Three-spin clusters in a Heisenberg magnet on a tree of six sites

Site i has spin sᵢ and spin vector Sᵢ (ħ = 1). Enclose the lowest eigenvalue E₀ of
  (a) H = 3S₁·S₂ + S₂·S₃ + 3S₃·S₄ + S₃·S₅ + 3S₅·S₆, with all spins 1/2
  (b) H = 4S₁·S₂ + 2S₂·S₃ + S₃·S₄ + 2S₃·S₅ + 4S₅·S₆, with all spins 1/2
  (c) H = 2S₁·S₂ + S₂·S₃ + S₃·S₄ + S₃·S₅ + 2S₅·S₆, with all spins 1/2
  (d) H = −S₁·S₂ + 4S₂·S₃ + 3S₃·S₄ + 4S₃·S₅ − S₅·S₆, with all spins 1/2

Bounds are rounded outwards (lower ones down, upper ones up). Percentages come from the rounded numbers as printed.

(a) Giving each term its own lowest eigenvalue, E₀ ≥ −33/4. On the doublets of three spins ½, the swaps 2Sᵢ·Sⱼ + ½ act as reflections in mirrors 60° apart. So a cluster with couplings u, v, w has the levels −(u + v + w)/4 ± R/2, with R² = u² + v² + w² − uv − uw − vw, and a quartet at (u + v + w)/4. Split H into these parts:
  S₁·S₂ ≥ −3/4
  2S₁·S₂ + (1/2)S₂·S₃ has R² = 4 + 1/4 − 1 = 13/4, minimum −5/8 − √13/4
  (1/2)S₂·S₃ + 2S₃·S₄ has R² = 1/4 + 4 − 1 = 13/4, minimum −5/8 − √13/4
  S₃·S₄ + (1/4)S₃·S₅ has R² = 1 + 1/16 − 1/4 = 13/16, minimum −5/16 − √13/8
  (3/4)S₃·S₅ + 3S₅·S₆ has R² = 9/16 + 9 − 9/4 = 117/16, minimum −15/16 − 3√13/8
The shared terms add up: 1 + 2 = 3 for S₁·S₂; 1/2 + 1/2 = 1 for S₂·S₃; 2 + 1 = 3 for S₃·S₄; 1/4 + 3/4 = 1 for S₃·S₅. So E₀ ≥ −13/4 − √13 ≥ −6.8556.

For an upper bound, take the state with
  the singlets S₁·S₂ = S₃·S₄ = S₅·S₆ = −3/4
A bond between separate factors of the state gives ⟨Sᵢᶻ⟩⟨Sⱼᶻ⟩. This gives ⟨H⟩ = 3·(−3/4) + 3·(−3/4) + 3·(−3/4) = −27/4 = −6.75.

Hence −6.8556 ≤ E₀ ≤ −6.75, a gap of 1.6% of the trial energy's depth below the spectrum's mean (at 0). Numerically (uncertified) E₀ ≈ −6.8176, so the upper bound has 64% of the slack.

(b) Term by term, E₀ ≥ −39/4. Split H into these parts:
  4S₁·S₂ + (5/3)S₂·S₃ has R² = 16 + 25/9 − 20/3 = 109/9, minimum −17/12 − √109/6
  (1/3)S₂·S₃ + S₃·S₄ has R² = 1/9 + 1 − 1/3 = 7/9, minimum −1/3 − √7/6
  2S₃·S₅ + 4S₅·S₆ has R² = 4 + 16 − 8 = 12, minimum −3/2 − √3
Here 5/3 + 1/3 = 2 for S₂·S₃. So E₀ ≥ −7.1631.

For an upper bound, take 3a + b − c, where a = (1,2)(3,4)(5,6), b = (1,2)(3,5)(4,6), c = (1,4)(2,3)(5,6) are products of singlets (↑↓ − ↓↑)/√2. Between two of them, Sᵢ·Sⱼ is −3/4 or 3/4 times the overlap if their bonds link i to j in an odd or even number of steps, and otherwise 0. So
  ⟨a|H|a⟩ = (3/4)(−4 − 1 − 4) = −27/4
  ⟨a|b⟩ = 1/2, ⟨a|H|b⟩ = (3/8)(−4 − 1 − 2 − 4) = −33/8
  ⟨a|c⟩ = −1/2, ⟨a|H|c⟩ = (−3/8)(−4 − 2 − 1 − 4) = 33/8
  ⟨b|H|b⟩ = (3/4)(−4 − 2) = −9/2
  ⟨b|c⟩ = −1/4, ⟨b|H|c⟩ = (−3/16)(−4 − 2 − 1 − 2 − 4) = 39/16
  ⟨c|H|c⟩ = (3/4)(−2 − 4) = −9/2
and ⟨H⟩ = [9·(−27/4) + 6·(−33/8) − 6·(33/8) − 9/2 − 2·(39/16) − 9/2]/[9 + 6·(1/2) − 6·(−1/2) + 1 − 2·(−1/4) + 1] = −993/140 ≤ −7.0928.

Hence −7.1631 ≤ E₀ ≤ −7.0928, a gap of 0.99% of the trial energy's depth below the spectrum's mean (at 0). Numerically E₀ ≈ −7.0997, so the lower bound has 90% of the slack.

(c) Term by term, E₀ ≥ −21/4. Split H into these parts:
  2S₁·S₂ + (2/3)S₂·S₃ has R² = 4 + 4/9 − 4/3 = 28/9, minimum −2/3 − √7/3
  (1/3)S₂·S₃ + S₃·S₄ has R² = 7/9, minimum −1/3 − √7/6
  S₃·S₅ + 2S₅·S₆ has R² = 1 + 4 − 2 = 3, minimum −3/4 − √3/2
Here 2/3 + 1/3 = 1 for S₂·S₃. So E₀ ≥ −7/4 − √3/2 − √7/2 ≥ −3.9390.

For an upper bound, take 4a + b − c, where a = (1,2)(3,4)(5,6), b = (1,2)(3,5)(4,6), c = (1,4)(2,3)(5,6). So
  ⟨a|H|a⟩ = (3/4)(−2 − 1 − 2) = −15/4
  ⟨a|b⟩ = 1/2, ⟨a|H|b⟩ = (3/8)(−2 − 1 − 1 − 2) = −9/4
  ⟨a|c⟩ = −1/2, ⟨a|H|c⟩ = (−3/8)(−2 − 1 − 1 − 2) = 9/4
  ⟨b|H|b⟩ = (3/4)(−2 − 1) = −9/4
  ⟨b|c⟩ = −1/4, ⟨b|H|c⟩ = (−3/16)(−2 − 1 − 1 − 1 − 2) = 21/16
  ⟨c|H|c⟩ = (3/4)(−1 − 2) = −9/4
and ⟨H⟩ = [16·(−15/4) + 8·(−9/4) − 8·(9/4) − 9/4 − 2·(21/16) − 9/4]/[16 + 8·(1/2) − 8·(−1/2) + 1 − 2·(−1/4) + 1] = −825/212 ≤ −3.8915.

Hence −3.9390 ≤ E₀ ≤ −3.8915, a gap of 1.2% of the trial energy's depth below the spectrum's mean (at 0). Numerically E₀ ≈ −3.8935, so the lower bound has 96% of the slack.

(d) Term by term, E₀ ≥ −35/4. Split H into these parts:
  −S₁·S₂ ≥ −1/4
  −S₅·S₆ ≥ −1/4
  (3/2)S₂·S₃ + (3/2)S₃·S₄ has R² = 9/4 + 9/4 − 9/4 = 9/4, minimum −3/2
  (5/2)S₂·S₃ + (5/2)S₃·S₅ has R² = 25/4 + 25/4 − 25/4 = 25/4, minimum −5/2
  (3/2)S₃·S₄ + (3/2)S₃·S₅ has R² = 9/4, minimum −3/2
Here 3/2 + 5/2 = 4 for S₂·S₃; 3/2 + 3/2 = 3 for S₃·S₄; 5/2 + 3/2 = 4 for S₃·S₅. So E₀ ≥ −6.

For an upper bound, take the state with
  S₂ + S₄ + S₅ (spin 3/2) and S₃ coupled to spin 1 up, with scalar product −5/4 and ⟨S₂ᶻ⟩ = ⟨S₄ᶻ⟩ = ⟨S₅ᶻ⟩ = 5/12, ⟨S₃ᶻ⟩ = −1/4
  S₁ᶻ = S₆ᶻ = 1/2
In a group of sites at its largest spin p, Sᵢ acts as sᵢ/p times the group's spin, and an inner bond gives sᵢsⱼ. The moments follow from a rule: if spins p and q are coupled to total spin S with Sᶻ = S, the first has the mean z component [S(S+1) + p(p+1) − q(q+1)]/(2S + 2). This gives ⟨H⟩ = −(1/2)·(5/12) + 4·(−5/12) + 3·(−5/12) + 4·(−5/12) − (5/12)·(1/2) = −5.

Hence −6 ≤ E₀ ≤ −5, a gap of 20% of the trial energy's depth below the spectrum's mean (at 0). Numerically E₀ ≈ −5.0308, so the lower bound has 97% of the slack.